The order of the low levels of LiH₄⁵⁺ (line, R = 1.5 bohr)

Two electrons move in the continuum around fixed nuclei: Li, H(1), H(2), H(3) and H(4) lie on a line in that order, with spacing R, where R = 1.5. In atomic units Ĥ = h₁ + h₂ + 1/r₁₂, with h = −∇²/2 − 3/r_Li − 1/r_H(1) − 1/r_H(2) − 1/r_H(3) − 1/r_H(4). Energies omit the nuclear repulsion, 3·1/1.5 + 3/1.5 + 2·1/3 + 3/3 + 1/4.5 + 3/4.5 + 3/6 ≈ 7.056. The point group is C∞v, of whose rotations about the z axis only multiples of 45° are used to sort the states. Levels are numbered 1¹Σ⁺, 2¹Σ⁺, … in each sector. How much of their order can be proved?

Bounds are rounded outwards (lower ones down, upper ones up). Gaps come from the printed numbers.

The states of h below −1.17 are counted by the eigenvalues above 1 of its Birman–Schwinger kernel. Expanding that in 1925 Sturmians, with a bound on the rest, shows that eigenvalue number 25 is at most 0.982, so there are only 24: 10×σ + 5×π + 2×δ. Gaussian orbitals |i⟩ approximate those, and π + 4×σ more allow for correlation. Bounds on their residuals prove h ≥ Σ eᵢ|i⟩⟨i| − 1.17(1 − P), where P projects on all 30. These are the main ones used below, with their radius about the centre of charge, their mean inverse distance from each kind of centre (which shows where they sit) and their e:

orbital | √⟨r²⟩ | ⟨1/r_Li⟩ | ⟨1/r_H(1)⟩ | ⟨1/r_H(2)⟩ | ⟨1/r_H(3)⟩ | ⟨1/r_H(4)⟩ | e
1σ | 2.18 | 2.98 | 0.69 | 0.34 | 0.22 | 0.17 | −5.906
2σ | 1.31 | 0.65 | 1.26 | 0.83 | 0.41 | 0.25 | −3.383
3σ | 2.13 | 0.42 | 0.62 | 0.86 | 0.94 | 0.47 | −2.848
1π | 2.28 | 0.76 | 0.64 | 0.39 | 0.25 | 0.18 | −2.437
4σ | 2.8 | 0.38 | 0.49 | 0.72 | 0.77 | 0.73 | −2.325
5σ | 3.1 | 0.79 | 0.44 | 0.29 | 0.20 | 0.16 | −2.127
2π | 2.4 | 0.42 | 0.48 | 0.55 | 0.43 | 0.28 | −1.937

Without repulsion a configuration has its bare energy, the sum of its e. A state with an electron outside P is only known to lie above −5.906 − 1.17 = −7.076, a ceiling on every bound from these orbitals. Bazley's projection restores part of the repulsion: by Cauchy–Schwarz, 1/r₁₂ is at least the operator that is (Q r₁₂ Q)⁻¹ on a set Q of configurations and 0 elsewhere, so that replacement lowers every level. Here Q holds all 900 products, and the true Ĥ in the same space gives upper bounds (28 s). Each gap is relative to the level's distance below the one-electron ion at −5.903.

level | leading configuration (uncertified) | its bare energy | lower | upper | gap
1¹Σ⁺ | (1σ)² 96% | −5.906 − 5.906 = −11.812 | −10.264 | −10.093 | 4.1%
1³Σ⁺ | 1σ 2σ 88% | −5.906 − 3.383 = −9.289 | −8.797 | −8.785 | 0.42%
2¹Σ⁺ | 1σ 2σ 78% | −5.906 − 3.383 = −9.289 | −8.767 | −8.745 | 0.77%
2³Σ⁺ | 1σ 3σ 81% | −5.906 − 2.848 = −8.754 | −8.388 | −8.375 | 0.53%
3¹Σ⁺ | 1σ 3σ 67% | −5.906 − 2.848 = −8.754 | −8.353 | −8.324 | 1.2%
3³Σ⁺ | 1σ 4σ 84% | −5.906 − 2.325 = −8.231 | −7.894 | −7.878 | 0.81%
4¹Σ⁺ | 1σ 4σ 74% | −5.906 − 2.325 = −8.231 | −7.862 | −7.827 | 1.8%
1³Π | 1σ 1π 82% | −5.906 − 2.437 = −8.343 | −7.753 | −7.736 | 0.93%
1¹Π | 1σ 1π 72% | −5.906 − 2.437 = −8.343 | −7.728 | −7.705 | 1.3%
4³Σ⁺ | 1σ 5σ 85% | −5.906 − 2.127 = −8.033 | −7.473 | −7.455 | 1.2%
2³Π | 1σ 2π 70% | −5.906 − 1.937 = −7.843 | −7.467 | −7.449 | 1.2%
2¹Π | 1σ 2π 56% | −5.906 − 1.937 = −7.843 | −7.446 | −7.417 | 1.9%
5¹Σ⁺ | 1σ 5σ 65% | −5.906 − 2.127 = −8.033 | −7.433 | −7.401 | 2.1%

The same calculation puts every other level at −7.330 or above, so exactly 5·1 + 2·2 + 4·3 + 2·6 = 33 states lie lower, counting each level's spin and spatial degeneracy. The proved order is 1¹Σ⁺ < 1³Σ⁺ < 2¹Σ⁺ < 2³Σ⁺ < 3¹Σ⁺ < 3³Σ⁺ < 4¹Σ⁺ < 1³Π < 1¹Π < {4³Σ⁺, 2³Π} < {2¹Π, 5¹Σ⁺}, with overlapping enclosures in braces. Repulsion puts 2³Π below 5¹Σ⁺, although 1σ 2π starts 0.190 above 1σ 5σ.

Separate Temple–Lehmann bounds with correlated Gaussians narrow 1¹Σ⁺ to [−10.10803471, −10.10802626], 1³Σ⁺ to [−8.787242, −8.786717] and 1³Π to [−7.74050, −7.73878].

Where one configuration makes up at least half of both a triplet and a singlet of the same symmetry, the best of these enclosures test Hund's rule. The means are those of the pure configuration in each spin:

configuration | levels | ⟨r₁₂⟩ | ⟨1/r₁₂⟩ | singlet − triplet | lower level
1σ 2σ | 1³Σ⁺, 2¹Σ⁺ | 2.12, 2.06 | 0.563, 0.654 | [0.019717, 0.042242] | triplet
1σ 3σ | 2³Σ⁺, 3¹Σ⁺ | 3.52, 3.49 | 0.374, 0.422 | [0.022, 0.064] | triplet
1σ 4σ | 3³Σ⁺, 4¹Σ⁺ | 4.08, 4.05 | 0.347, 0.390 | [0.016, 0.067] | triplet
1σ 1π | 1³Π, 1¹Π | 1.76, 1.67 | 0.687, 0.792 | [0.01078, 0.03550] | triplet
1σ 5σ | 4³Σ⁺, 5¹Σ⁺ | 1.91, 1.86 | 0.626, 0.756 | [0.022, 0.072] | triplet
1σ 2π | 2³Π, 2¹Π | 3.18, 3.16 | 0.398, 0.428 | [0.003, 0.050] | triplet